An exciton moving across a magnetic field

An electron and a hole with mass ratio m_h/m_e = 1 have pseudomomentum K = 2 across a field B = 2, which puts their guiding centres K/B = 1 apart. In units with reduced mass and Coulomb coupling 1, their relative motion has H = ½p² + ½(x − 1)² + ½y² − 1/r. Enclose E, the lowest level with even parity under y → −y and even parity under z → −z, in the 3D continuum.

Bounds, including intermediate ones, are rounded outwards (lower ones down, upper ones up), and each ε up to which W ≥ 0 is proved is rounded down. Gaps and percentages come from the printed numbers.

Expanded, H = H₀ − 1/r with H₀ = ½p² + ½ρ² − x + 0.5, where ρ² = x² + y². Its normal modes have Ω = 1 along x; Ω = 1 along y, and motion along z is free. So its spectrum in the sector starts at E₀ = 1.

Dropping the harmonic terms leaves the Coulomb level n = 1, so E ≥ −1/2. Giving 0.36p² to the attraction puts its level n = 1 at −0.5/0.72. Then H₀ − 0.36p² starts at 1·√0.28 ≥ 0.5291. Together, E ≥ −0.1654. From above, the trial function e^(−λr) with nℓ, abs(m) = 1s, 0 has ⟨H⟩ = 0.5λ² − λ + 0.5 + 1/λ², and λ = 1.5 gives E ≤ 0.5695.

To prove E ≥ ε, show that H − ε has no negative eigenvalue. For a share t of the kinetic energy, write H − ε = [t(p² + λ²)/2 − 1/r] + W. The bracket is diagonal in the Sturmians, which are Coulomb functions with the common exponent λ and ⟨1/r⟩ = 1. Its entries are tλn − 1, with n = radial nodes + ℓ + 1, so only the first few are negative. If W ≥ 0, then W ≥ WP(PWP)⁻¹PW for any projector P (Aronszajn), and with P on a few Sturmians that leaves a finite matrix. For one function φ, with w = ⟨s, Wφ⟩ on each Sturmian s, the determinant changes sign, so that one negative eigenvalue is lifted, if ⟨φ, Wφ⟩ + Σw²/(tλn − 1) < 0. Sturmians left out of a table have w = 0.

Take t = 0.35, λ = 2 and ε = 0.1. Then H₀ − 0.175p² starts at 1·√0.65 ≥ 0.80622. That is at least ε + tλ²/2 = 0.8, so W ≥ 0. For the single Sturmian φ with nℓ, abs(m) = 1s, 0,
  Wφ = [1.3/r − 1.6 + ½ρ² − x]φ.
The table has each operator's element between s and φ at λ = 1. By scaling, w is their sum with the weights −1.6/2 = −0.8, 0.5/2³ = 0.0625 and −1/2² = −0.25, plus 1.3 for s = φ.
s (nℓ, abs(m)) | overlap | ρ² | x | w | tλn − 1 | w²/(tλn − 1)
1s, 0 | 1 | 2 | 0 | 0.6250 | −0.3 | −1.302
2s, 0 | −√2/2 | −3√2 | 0 | 0.3005 | 0.4 | 0.2258
2p, 1 | 0 | 0 | −√2 | 0.3536 | 0.4 | 0.3126
3s, 0 | 0 | 2√3 | 0 | 0.2165 | 1.1 | 0.04261
3p, 1 | 0 | 0 | √2/2 | −0.1768 | 1.1 | 0.02842
3d, 0 | 0 | −√6 | 0 | −0.1531 | 1.1 | 0.02131
4s, 0 | 0 | −1 | 0 | −0.06250 | 1.8 | 0.0022
4d, 0 | 0 | 1 | 0 | 0.06250 | 1.8 | 0.0022
The last column and ⟨φ, Wφ⟩ = 0.6250 add up to −0.042 < 0. That lifts the bracket's only negative entry, so E ≥ 0.1.

A mixture φ = Σ c·s does better, at t = 0.48, λ = 1.5 and ε = 0.162. Then H₀ − 0.24p² starts at 1·√0.52 ≥ 0.72111. That covers ε + tλ²/2 = 0.702. With ⟨X⟩ for ⟨s, Xφ⟩ at λ = 1.5,
  w = ⟨s, Wφ⟩ = 0.78·n·c − 0.787⟨1⟩ + 0.5⟨ρ²⟩ − ⟨x⟩.
s (nℓ, abs(m)) | c | ⟨1⟩ | ⟨ρ²⟩ | ⟨x⟩ | w | tλn − 1 | w²/(tλn − 1)
1s, 0 | 10 | 6.1953 | 4.6688 | 0.62854 | 4.6302 | −0.28 | −76.567
2s, 0 | 1 | −3.3807 | −8.4226 | −1.3333 | 1.3426 | 0.44 | 4.0968
2p, 1 | −1 | −1.3333 | −3.5556 | −4.9521 | 2.6636 | 0.44 | 16.124
3s, 0 | 0 | −0.81650 | 4.4578 | 1.0887 | 1.7828 | 1.16 | 2.7400
3p, 1 | 0 | 0.66667 | 5.3333 | 1.3649 | 0.77708 | 1.16 | 0.52056
3d, 2 | 0 | 0 | 0 | 1.3333 | −1.3333 | 1.16 | 1.5325
3d, 0 | 0 | 0 | −4.6917 | −0.76980 | −1.5761 | 1.16 | 2.1415
4s, 0 | 0 | 0 | 0.80827 | −0.31427 | 0.71841 | 1.88 | 0.275
4p, 1 | 0 | 0 | −3.3731 | 0.70273 | −2.3893 | 1.88 | 3.0366
4d, 2 | 0 | 0 | 0 | −0.54433 | 0.54433 | 1.88 | 0.158
4d, 0 | 0 | 0 | 0.448806 | 0.314270 | −0.089867 | 1.88 | 0.00430
4f, 1 | 0 | 0 | 1.8361 | 0 | 0.91805 | 1.88 | 0.448
5s, 0 | 0 | 0 | −0.93697 | 0 | −0.46849 | 2.6 | 0.0844
5p, 1 | 0 | 0 | 0.79505 | 0 | 0.39753 | 2.6 | 0.0608
5d, 0 | 0 | 0 | 0.78393 | 0 | 0.39197 | 2.6 | 0.0591
5f, 1 | 0 | 0 | −0.64915 | 0 | −0.32458 | 2.6 | 0.0405
Here Σ cw = 44.98 and the last column sums to −45.24. Their total is negative, so E ≥ 0.162.

Now P takes all Sturmians with n ≤ N. The upper bound is Rayleigh–Ritz's in the same shells, with its own λ, and both are checked in interval arithmetic.
N | functions | λ | t | lower | upper | gap/binding | seconds, given λ
1 | 1 | 1.9 | 0.374 | 0.11 | 0.57 | 0.59 | 0.01
2 | 3 | 1.5 | 0.485 | 0.171 | 0.306 | 0.17 | 0.02
3 | 7 | 2.5 | 0.22 | 0.192 | 0.251 | 0.075 | 0.01
5 | 22 | 2.5 | 0.215 | 0.2128 | 0.2208 | 0.010 | 0.02
7 | 50 | 2.5 | 0.214 | 0.21634 | 0.21745 | 0.0014 | 0.04
10 | 125 | 3 | 0.155 | 0.216982 | 0.217059 | 9.8e-5 | 0.1
14 | 308 | 3 | 0.155 | 0.2170327 | 0.21703532 | 3.3e-6 | 0.6
17 | 525 | 3 | 0.155 | 0.21703450 | 0.21703472 | 2.8e-7 | 2
The binding energy obeys 0.78296528 ≤ E₀ − E ≤ 0.78296550, and relative gaps use its lower end. The earlier lower bounds fall short of the best upper one by 92% (free atom), 49% (shared kinetic energy), 15% (one-function projection) and 7.0% (mixture).

Perturbation theory from −1/2 adds 1.5 at first order, and −43/12 (ℓ = 0), −2.25 (ℓ = 1) and −5/6 (ℓ = 2) at second order. Its total, −5.67, is below the best lower bound by 752% of the binding energy.

Keeping only the lowest angular momenta, at N = 10 and the same λ, with t searched afresh:
max ℓ | its weight in ψ at N = 17 (uncertified) | lower | upper
0 | 0.8079 | 0.04 | 0.51
1 | 0.1604 | 0.184 | 0.268
2 | 0.0222 | 0.205 | 0.235
3 | 0.0076 | 0.2133 | 0.2215
4 | 0.0011 | 0.2156 | 0.2189

At N = 10 and λ = 3, a small t leaves more Sturmians with tλn < 1, and a large t makes W ≥ 0 fail sooner:
t | 1/(tλ) | W ≥ 0 is proved up to ε = | lower
0.02 | 16.7 | 0.8999 | none found
0.04 | 8.33 | 0.7997 | 0.2153
0.09 | 3.70 | 0.5489 | 0.21683
0.155 | 2.15 | 0.2217 | 0.216982
0.3 | 1.11 | −0.5134 | −0.514

The best Ritz function's moments (uncertified), with the first trial's in brackets, are ⟨1/r⟩ ≈ 1.14 (1.50), ⟨x²⟩ ≈ 0.778 (0.444), ⟨y²⟩ ≈ 0.377 (0.444), ⟨z²⟩ ≈ 0.803 (0.444) and ⟨x⟩ ≈ 0.579 (0).

Other levels, bounded the same way:
sector | level | lower | upper | level − E ≥ | ≤
even in y, odd in z | 1 | 0.7417 | 0.7463 | 0.5246 | 0.5293
odd in y, even in z | 1 | 1.49514 | 1.49529 | 1.27810 | 1.27826

The sector's lowest level of H + gx is concave in g, and its slope is the mean ⟨x⟩. So the chords between lower bounds at ±g and E ≤ 0.21703472 enclose that mean.
g | lower at g | lower at −g | mean ≥ | ≤
0.3 | 0.35689183 | 0.00235319 | 0.46 | 0.72
0.03 | 0.23403136 | 0.19929552 | 0.566 | 0.592
0.003 | 0.21876723 | 0.21529434 | 0.5775 | 0.5802
The exciton's velocity is dE/dK = 0.5·(1 − ⟨x⟩), so 0.2099 ≤ dE/dK ≤ 0.2113, against 0.5 without the field.